Ranking 4 shapes of H₇⁶⁺

Shape I: Sites 1–7 are fixed at (0,2,1), (1,1,0), (1,3,2), (2,0,1), (2,4,1), (3,1,2) and (4,0,3), in units of 1.8/√3.
Shape II: Sites 1–7 are fixed at (0,0,0), (0,2,2), (1,1,1), (2,2,0), (2,4,2), (3,3,1) and (4,4,0), in units of 1.8/√3.
Shape III: Sites 1–7 are fixed at (0,0,0), (0,2,2), (1,1,1), (2,2,0), (3,3,1), (4,2,2) and (4,4,0), in units of 1.8/√3.
Shape IV: Sites 1–7 are fixed at (0,2,1), (0,4,3), (1,1,0), (1,3,2), (2,0,1), (3,1,2) and (4,0,3), in units of 1.8/√3.
Each site holds a proton. An electron in ℝ³ has H = −½Δ − Σ Zᵢ/rᵢ in atomic units, Zᵢ being the 7 charges and rᵢ its distances to them. How do I, II, III and IV rank by the ground energy E, and by E + U with the nuclear repulsion U?

Bounds are rounded outwards (lower ones down, upper ones up). Differences and the percentage come from the printed bounds.

First, each one's point group, its repulsion, and the upper bound from an atomic orbital exp(−Zᵢrᵢ) on the best site:
I (C₁): U = 6/1.8 + 6/√8.64 + 4/√11.88 + 1/√17.28 + 2/√20.52 + 2/√25.92 is in [7.610002, 7.610003]. Site 6 feels the potential 2/1.8 + 2/2.94 + 2/3.45 ≈ 2.37, and gives E ≤ −2.77.
II (Cs): U = 6/1.8 + 8/√8.64 + 2/√11.88 + 2/√20.52 + 2/√25.92 + 1/√34.56 is in [7.639698, 7.639699]. Site 3 feels the potential 3/1.8 + 1/2.94 + 1/3.45 + 1/4.53 ≈ 2.52, and gives E ≤ −2.88.
III (C₂): U = 6/1.8 + 7/√8.64 + 2/√11.88 + 1/√17.28 + 2/√20.52 + 2/√25.92 + 1/√34.56 is in [7.540054, 7.540055]. Site 3 is as in II.
IV (Cs): U = 6/1.8 + 6/√8.64 + 2/√11.88 + 4/√20.52 + 2/√25.92 + 1/√34.56 is in [7.400795, 7.400796]. Site 4 feels the potential 2/1.8 + 2/2.94 + 1/3.45 + 1/4.53 ≈ 2.30, and gives E ≤ −2.70.

By Lieb's monotonicity theorem, E can't fall if none of the 21 distances shrinks.
E(I) ≤ E(IV): sending I's sites 1–7 to IV's 1, 3, 4, 5, 2, 6, 7 stretches R₂₅ from 3.45 to 4.53, R₄₅ from 4.16 to 5.09, R₅₆ from 3.45 to 4.53 and R₅₇ from 5.09 to 5.88.
E(II) ≤ E(III): sending II's sites 1–7 to III's 1, 2, 3, 4, 6, 5, 7 stretches R₂₅ from 2.94 to 4.16.

Write E = −k²/2. Relative to −½Δ + k²/2, each k/rᵢ has the eigenvalue 1/n on the nth shell of Sturmians (hydrogen orbitals with exponent k) about its site. Raising these to 1/(N+1) past shell N can only strengthen the attraction, and dropping them only weaken it, so finite matrices enclose E (Birman–Schwinger). The table has these enclosures, and how many of the 6 pairs they order.
N | I | II | III | IV | by E | by E+U | time
2 | [−4.64, −1.80] | [−4.66, −1.83] | [−4.66, −1.81] | [−4.64, −1.76] | 0 | 0 | 0.1 s
4 | [−3.29, −2.74] | [−3.35, −2.76] | [−3.34, −2.73] | [−3.26, −2.62] | 0 | 0 | 0.1 s
6 | [−3.17, −3.05] | [−3.23, −3.11] | [−3.21, −3.09] | [−3.11, −2.95] | 0 | 0 | 0.4 s
8 | [−3.148, −3.117] | [−3.209, −3.176] | [−3.190, −3.156] | [−3.084, −3.045] | 5 | 4 | 2.0 s

N = 8 leaves open I/II, III/IV in E + U. The ground state is invariant under its point group, and the same shells give a floor ρ under the second invariant level. So an invariant Gaussian trial function with variance σ² has Temple's E ≥ ⟨H⟩ − σ²/(ρ − ⟨H⟩).
I: 791 functions (50 s) give E ≤ ⟨H⟩ ≤ −3.137664 and σ² ≤ 8.03×10⁻⁵; with ρ = −2.84, E(I) ≥ −3.137664 − 8.03×10⁻⁵/0.297664 ≥ −3.13794.
II: 421 functions (33 s) give E ≤ ⟨H⟩ ≤ −3.1985186 and σ² ≤ 5.70×10⁻⁵; with ρ = −2.56, E(II) ≥ −3.1985186 − 5.70×10⁻⁵/0.6385186 ≥ −3.198608.
III: 408 functions (35 s) give E ≤ ⟨H⟩ ≤ −3.1791688 and σ² ≤ 4.60×10⁻⁵; with ρ = −2.49, E(III) ≥ −3.1791688 − 4.60×10⁻⁵/0.6891688 ≥ −3.179236.
IV: 421 functions (29 s) give E ≤ ⟨H⟩ ≤ −3.071891 and σ² ≤ 9.27×10⁻⁵; with ρ = −2.62, E(IV) ≥ −3.071891 − 9.27×10⁻⁵/0.451891 ≥ −3.07210.

With the best bounds above, the differences in E are III − II in [0.01928, 0.01944], I − III in [0.04122, 0.04158] and IV − I in [0.06556, 0.06605]. So II < III < I < IV. The widest enclosure is 0.22% of the least difference between II and IV, 0.1264186. Despite a smaller U, III binds the electron better than I. The differences in E + U are III − IV in [0.03191, 0.03220], II − III in [0.08020, 0.08037] and I − II in [0.03088, 0.03125]. So IV < III < II < I. II beats I although its nuclei repel more.